Moment hierarchy for the spin-3/2 Heisenberg model on the trellis lattice, J = (1, 0.4, 0.4)

Spins 3/2 sit on the infinite trellis lattice (3³.4²). Its 2D cell has two sites (A1, A2), and A1(1,0) is A1 shifted by (1,0) cells. Each cell's five bonds form three symmetry classes:
class 1, J₁ = 1: A1–A1(1,0), A2–A2(1,0) (making chains)
class 2, J₂ = 0.4: A1–A2, A1–A2(1,0) (making chains)
class 3, J₃ = 0.4: A1–A2(0,1) (making dimers)
H = Σ J Sᵢ·Sⱼ counts each bond once, with ħ = 1. Bound the ground-state energy per site, e.

Bounds and proved ranges are rounded outwards (lower ends down, upper ends up), and a tiny safety margin can shift even round values. Gaps and percentages come from the printed numbers.

Let c₁, c₂, c₃ be the means of ⟨S·S⟩ over each class. Then e = c₁ + 0.4 c₂ + 0.2 c₃. Squares give a first bound. Their four-spin terms cancel by S×S = iS, and an unbonded pair is given its extreme S·S.
Let S be A1's spin, and L₁ the sum over A1(1,0), A1(−1,0), L₂ the sum over A2, A2(1,0) and L₃ the spin of A2(0,1). For U = −4.8 S − 1.5 L₁ − 0.5 L₂ − 0.6 L₃ + iS×(L₁ + 0.3 L₂ + 0.4 L₃) and V = 7.2 + S·(L₁ + 0.3 L₂ + 0.4 L₃),
  0 ≤ U†·U + V² = 138.24 + 34.4 S·L₁ + 11.61 S·L₂ + 14.72 S·L₃ + 6L₁² + 3.75 L₁·L₂ + 4.8 L₁·L₃ + 0.5875 L₂² + 1.5 L₂·L₃ + 0.96 L₃².
On average S·L₁ = 2c₁, S·L₂ = 2c₂, S·L₃ = c₃, L₁² ≤ 12, L₁·L₂ ≤ 4.5 + 2c₂, L₁·L₃ ≤ 4.5, L₂² = 7.5 + 2c₁, L₂·L₃ ≤ 4.5 and L₃² = 3.75, so 69.975 c₁ + 30.72 c₂ + 14.72 c₃ ≥ −263.47125.
Multiplying by 0.01302 gives e ≥ −3.4304 + R, with the remainder R = 0.08893 c₁ + 0.00003 c₂ + 0.00835 c₃ (rounded away from zero). Since c₁ ≥ −15/4, c₂ ≥ −15/4 and c₃ ≥ −15/4, R ≥ −0.36492. So e ≥ −3.7954.

Any state bounds e from above. These repeat a unit along the given cell vectors, perhaps with commuting or disjoint gates on top, so that interval arithmetic can evaluate them on the infinite lattice.
optimized unit | repeated by | e ≤
22 unentangled spins | (5,−1) (1,2) | −2.7328
four spins with 10 commuting gates exp(−iθSᶻSᶻ), one a bond, in local axes | (2,0) (1,−1) | −3.0686
two 8-site and one 6-site cluster | (5,−1) (1,2) | −3.0367
two 8-site and one 6-site cluster joined by six 2-site gates | (5,−1) (1,2) | −3.1163

The matrix ⟨P†Q⟩ over any list of operators is positive semidefinite in every state. A ground state averaged over symmetries keeps its energy, so entries can be equated under translations and 4 point operations, and many vanish or coincide by spin symmetries and time reversal. Optimizing over the remaining entries, or moments, is a semidefinite program, whose dual certificate is verified in interval arithmetic. The list is centred on A1, with 1 included, and reach is the sum of an operator's sites' distances from the centre, in bonds. For example, with A1, A1(1,0), A2 as sites 0 to 2, the matrix's real part, summed over components, includes
P \ Q | S₀ | S₁ | S₂ | iS₀×S₁ | iS₀×S₂
S₀ | 15/4 | c₁ | c₂ | −c₁ | −c₂
S₁ | c₁ | 15/4 | ⟨S₁·S₂⟩ | c₁ | 0
S₂ | c₂ | ⟨S₁·S₂⟩ | 15/4 | 0 | c₂
iS₀×S₁ | −c₁ | c₁ | 0 | 225/16 − c₁ − ⟨(S₀·S₁)²⟩ | (15/4)⟨S₁·S₂⟩ − Re⟨(S₀·S₁)(S₀·S₂)⟩
iS₀×S₂ | −c₂ | 0 | c₂ | (15/4)⟨S₁·S₂⟩ − Re⟨(S₀·S₁)(S₀·S₂)⟩ | 225/16 − c₂ − ⟨(S₀·S₂)²⟩

rung | operators added (how many) | moments | e ≥ | relative gap to −3.1163 | uncertified c₁, c₂, c₃ | seconds
1 | Sᵢ to reach 1 (6) | 7 | −4.5751 | 47% | −3.67, −0.38, −3.75 | <0.1
2 | Sᵢ to reach 4 (51) | 74 | −4.5751 | 47% | −3.68, −0.37, −3.75 | <0.1
3 | Sᵢ·Sⱼ on bonds to reach 4 (28) | 147 | −4.5751 | 47% | −3.67, −0.38, −3.75 | <0.1
4 | Sᵢ×Sⱼ on bonds to reach 6 (61) | 452 | −3.3079 | 6.1% | −2.75, −0.26, −2.25 | 0.3
5 | rank-2 SᵢSⱼ on bonds to reach 4 (28) | 452 | −3.3079 | 6.1% | −2.75, −0.26, −2.25 | 0.3
6 | products of spins two steps apart to reach 2 (51) | 993 | −3.2928 | 5.7% | −2.75, −0.25, −2.23 | 1
7 | three-spin products to reach 2 (40) | 1391 | −3.2824 | 5.3% | −2.74, −0.24, −2.23 | 2
8 | Sᵢ to reach 8 (181); Sᵢ·Sⱼ on bonds to reach 6 (61); Sᵢ×Sⱼ on bonds to reach 10 (164); rank-2 SᵢSⱼ on bonds to reach 6 (61); products of spins two steps apart to reach 3 (87); three-spin products to reach 4 (160) | 6884 | −3.2584 | 4.6% | −2.72, −0.23, −2.22 | 160
Rank 2 is the symmetric traceless part of the tensor product, and pairs two steps apart get all three products. Three-spin products live on connected triples, as Sᵢ(Sⱼ·Sₖ) and Sᵢ·(Sⱼ×Sₖ). The levels of a two-arm star require 2c₁ ≥ −6, but rungs 1, 2 and 3 have −7.34, −7.36 and −7.34. Rung 4 has −5.50. Here and below, a list inherits the bound of any list that it contains, where that is higher than its own solve gave.

Starting from rung 7's −3.2824, each group of operators is either dropped or extended by one shell, and the extensions' gains were used to choose rung 8:
operators | e ≥ if dropped | next reach (how many) | moments | e ≥ if extended
Sᵢ | −3.3542 | 5 (76) | 1732 | −3.2763
Sᵢ·Sⱼ on bonds | −3.2985 | 5 (52) | 1536 | −3.2815
Sᵢ×Sⱼ on bonds | −3.3495 | 7 (94) | 1783 | −3.2742
rank-2 SᵢSⱼ on bonds | −3.2824 | 5 (52) | 1536 | −3.2824
products of spins two steps apart | −3.2942 | 3 (87) | 1598 | −3.2819
three-spin products | −3.2928 | 3 (104) | 2172 | −3.2766
Dropping Sᵢ costs most, 0.0718 or 43% of that rung's gap. Of the extensions that were run, that of Sᵢ×Sⱼ on bonds gains most, 0.0082 or 4.9% of that rung's gap.

Rung 8 raises the −3.7954 worked out above to −3.2584, with a separate certificate that isn't printed. So −3.2584 ≤ e ≤ −3.1163, which is 0.3835 to 0.5256 below the unentangled state's −2.7328. Diagonalizing 8 sites with periods (3,−1) (1,1) gives an uncertified −3.3140, which the lower bound rules out for the infinite lattice. Minimizing and maximizing a mean under rung 7 and e ≤ −3.1163 bounds it too.
symmetry-averaged mean | rung 8, uncertified | best trial state | proved range
c₁ | −2.723 | −2.642 | −2.881 to −2.324
c₂ | −0.229 | −0.260 | −0.742 to 0.202
c₃ | −2.217 | −1.853 | −2.940 to −0.910
S·S on A1–A2(1,1) (2 steps) | 1.929 | not run | 0.817 to 2.237
S·S on A1–A2(−1,0) (2 steps) | 0.531 | not run | −0.601 to 1.580
S·S on A1–A2(2,1) (3 steps) | −1.754 | not run | −2.520 to −0.423
S·S on A1–A1(1,1) (3 steps) | −0.430 | not run | not run
S·S on A1–A1(2,1) (4 steps) | 0.678 | not run | not run

At other values of J₃, rung 7 and a state with commuting gates, its repeating unit and angles chosen afresh for each row, give these bounds, beside the rung's uncertified means:
J₃ | e ≥ | e ≤ | relative gap | c₁ | c₂ | c₃ | S·S on A1–A2(1,1)
−0.2 | −3.0667 | −2.8509 | 7.6% | −2.80 | −0.25 | 1.68 | −1.70
0 | −2.9409 | −2.6612 | 11% | −2.84 | −0.25 | 0.00 | 0.00
0.2 | −3.0755 | −2.8568 | 7.7% | −2.79 | −0.24 | −1.87 | 1.72
0.6 | −3.5165 | −3.2941 | 6.8% | −2.69 | −0.24 | −2.44 | 2.04
0.8 | −3.7680 | −3.5312 | 6.7% | −2.64 | −0.24 | −2.59 | 2.08
1.2 | −4.3069 | −4.0335 | 6.8% | −2.54 | −0.23 | −2.79 | 2.10